The Ising ferromagnet in a field on the hyperoctagon lattice, from its Lee–Yang zeros

The infinite hyperoctagon lattice has sites A, B, C and D in each cell (r₁,r₂,r₃). The bonds are A–B, A–C(1,0,0), A–D(0,0,−1), B–C, B–D, C–D(0,1,0) and their translates, where a bare letter means cell 0. Relative to all spins up, each bond of unlike spins has weight u = e^(−2βJ) = 1/2, and each down spin z = e^(−2βh) = 2/3. Bound p = lim (ln Z)/N per site.

Bounds are rounded outwards (lower ones down, upper ones up), and the table's gaps come from the printed numbers.

By Lee and Yang all zeros lie at z = e^(iθ), so p is the mean of g(x) = ½ ln(1/9 + (2/3)x) over x = 2 − 2cos θ in [0, 4], and g's derivatives alternate in sign. The cluster expansion p = Σ bₖzᵏ gives cₖ = ⟨cos kθ⟩ = −k bₖ, and then ⟨x⟩ = 2 − 2c₁, ⟨x²⟩ = 6 − 8c₁ + 2c₂, and so on.

A cell has four sites of coordination 3, six bonds, no triangles and no four-rings. Expanding the density of down spins on Weitz's tree of self-avoiding walks gives:
b₁ = u³, so c₁ = −1/8
b₂ = (3/2)u⁴ − 2u⁶, so c₂ = −1/8
b₃ = 3u⁵ − 9u⁷ + (19/3)u⁹, so c₃ = −55/512
b₄ = 7u⁶ − (135/4)u⁸ + 51u¹⁰ − (49/2)u¹², so c₄ = −175/2048
b₅ = 18u⁷ − 121u⁹ + 288u¹¹ − 291u¹³ + (531/5)u¹⁵, so c₅ ≈ −0.06320
b₆ = (99/2)u⁸ − 429u¹⁰ + (2821/2)u¹² − 2220u¹⁴ + (3369/2)u¹⁶ − (1487/3)u¹⁸, so c₆ ≈ −0.04253
The next cₖ are about −0.0244, −0.00939, 0.00235, 0.00998, 0.0150, 0.0180, 0.0191, 0.0182.

For k = 0, 1, …, the moments mₖ = ⟨xᵏ⟩ begin 1, 9/4, 27/4, 5751/256, 80433/1024, 4629879/16384, 67873545/65536. The means of (4 − x)xᵏ begin 7/4, 9/4, 1161/256, 11583/1024, 517833/16384, 6204519/65536. These means, and the rules and series below, use the unrounded cₖ.

A Gauss, Radau or Lobatto rule replaces the spectrum by a few weighted nodes with the same moments up to order K, fixing none, one or both ends of x's range as nodes. The others are the roots of a polynomial that is orthogonal under the weight which vanishes at those ends. The rule integrates a Hermite interpolant of g, whose remainder has one sign, so rules with a node at 0 give lower bounds and the others upper bounds.
K = 1: Lobatto gives (7/16) g(0) + (9/16) g(4) ≈ −0.481 + 0.287, so p ≥ −0.194.
   Gauss gives g(9/4), so p ≤ 0.239.
K = 2: Radau gives (1/4) g(0) + (3/4) g(3) ≈ −0.275 + 0.280, so p ≥ 0.005.
   Radau gives (49/76) g(9/7) + (27/76) g(4) ≈ −0.0104 + 0.1815, so p ≤ 0.172.
K = 3: Lobatto gives (109/688) g(0) + 0.5625 g(129/64) + (567/2032) g(4) ≈ −0.1741 + 0.1054 + 0.1425, so p ≥ 0.073.
   Gauss, from the roots of 64x² − 276x + 189, gives 0.4640 g((69 − 3√193)/32) + 0.5360 g((69 + 3√193)/32) ≈ −0.089 + 0.237, so p ≤ 0.148.
K = 4: Radau, from the roots of 448x² − 2256x + 2295, gives (9/85) g(0) + 0.44763 g(1.4148) + 0.4465 g(3.621) ≈ −0.1163 + 0.0118 + 0.2068, so p ≥ 0.102.
   Radau, from the roots of 6976x² − 23280x + 11853, gives 0.35475 g(0.6269) + 0.42906 g(2.710) + 0.21619 g(4) ≈ −0.1129 + 0.1397 + 0.1104, so p ≤ 0.138.
K = 5: Lobatto, from the roots of 28096x² − 114000x + 88533, gives 0.073002 g(0) + 0.36884 g(1.047) + 0.37273 g(3.011) + 0.18543 g(4) ≈ −0.0802 − 0.0391 + 0.1399 + 0.0947, so p ≥ 0.115.
   Gauss, from the roots of 1152x³ − 7328x² + 12486x − 4509, gives 0.2818 g(0.4924) + 0.3567 g(2.121) + 0.3615 g(3.748) ≈ −0.1159 + 0.0753 + 0.1734, so p ≤ 0.133.
K = 6: Radau, from the roots of 85504x³ − 605376x² + 1236312x − 649593, gives 0.051332 g(0) + 0.31086 g(0.80983) + 0.31992 g(2.4660) + 0.31789 g(3.8043) ≈ −0.0564 − 0.0667 + 0.0900 + 0.1547, so p ≥ 0.1216.
   Radau, from the roots of 196096x³ − 1055936x² + 1486488x − 442233, gives 0.229976 g(0.40552) + 0.30420 g(1.6915) + 0.310448 g(3.2878) + 0.155376 g(4) ≈ −0.1108 + 0.0326 + 0.1295 + 0.0794, so p ≤ 0.1307.

Gaps are relative to the last row's midpoint, p ≈ 0.128, and some odd K are skipped.
K | p ≥ | p ≤ | gap/p
6 | 0.1216 | 0.1307 | 7.1%
7 | 0.1248 | 0.1296 | 3.8%
8 | 0.1264 | 0.1291 | 2.1%
10 | 0.12782 | 0.12859 | 0.60%
12 | 0.12823 | 0.12847 | 0.19%
14 | 0.128353 | 0.128426 | 0.057%
These rules and 14 exact moments took 0.8 s. Up to K = 1 the lower rules don't beat the trivial p ≥ 0. The cluster expansion begins 1/12 + 1/36 + 55/5184 + 175/41472 ≈ 0.1259. Over a range of z, K = 8 gives:
z | p ≥ | p ≤
1/10 | 0.013163 | 0.013164
1/4 | 0.035813 | 0.035814
1/2 | 0.08430 | 0.08455
2/3 | 0.1264 | 0.1291
3/4 | 0.1501 | 0.1566
9/10 | 0.190 | 0.217

The magnetization is M = ⟨(5/9)/(1/9 + (2/3)x)⟩. That function's derivatives have the opposite signs, so the K = 14 rules swap sides and give 0.5982 ≤ M ≤ 0.6002. Using only |cₖ| ≤ 1 beyond order 14 would leave a gap of 0.00082 in p, 11 times the one in the row K = 14.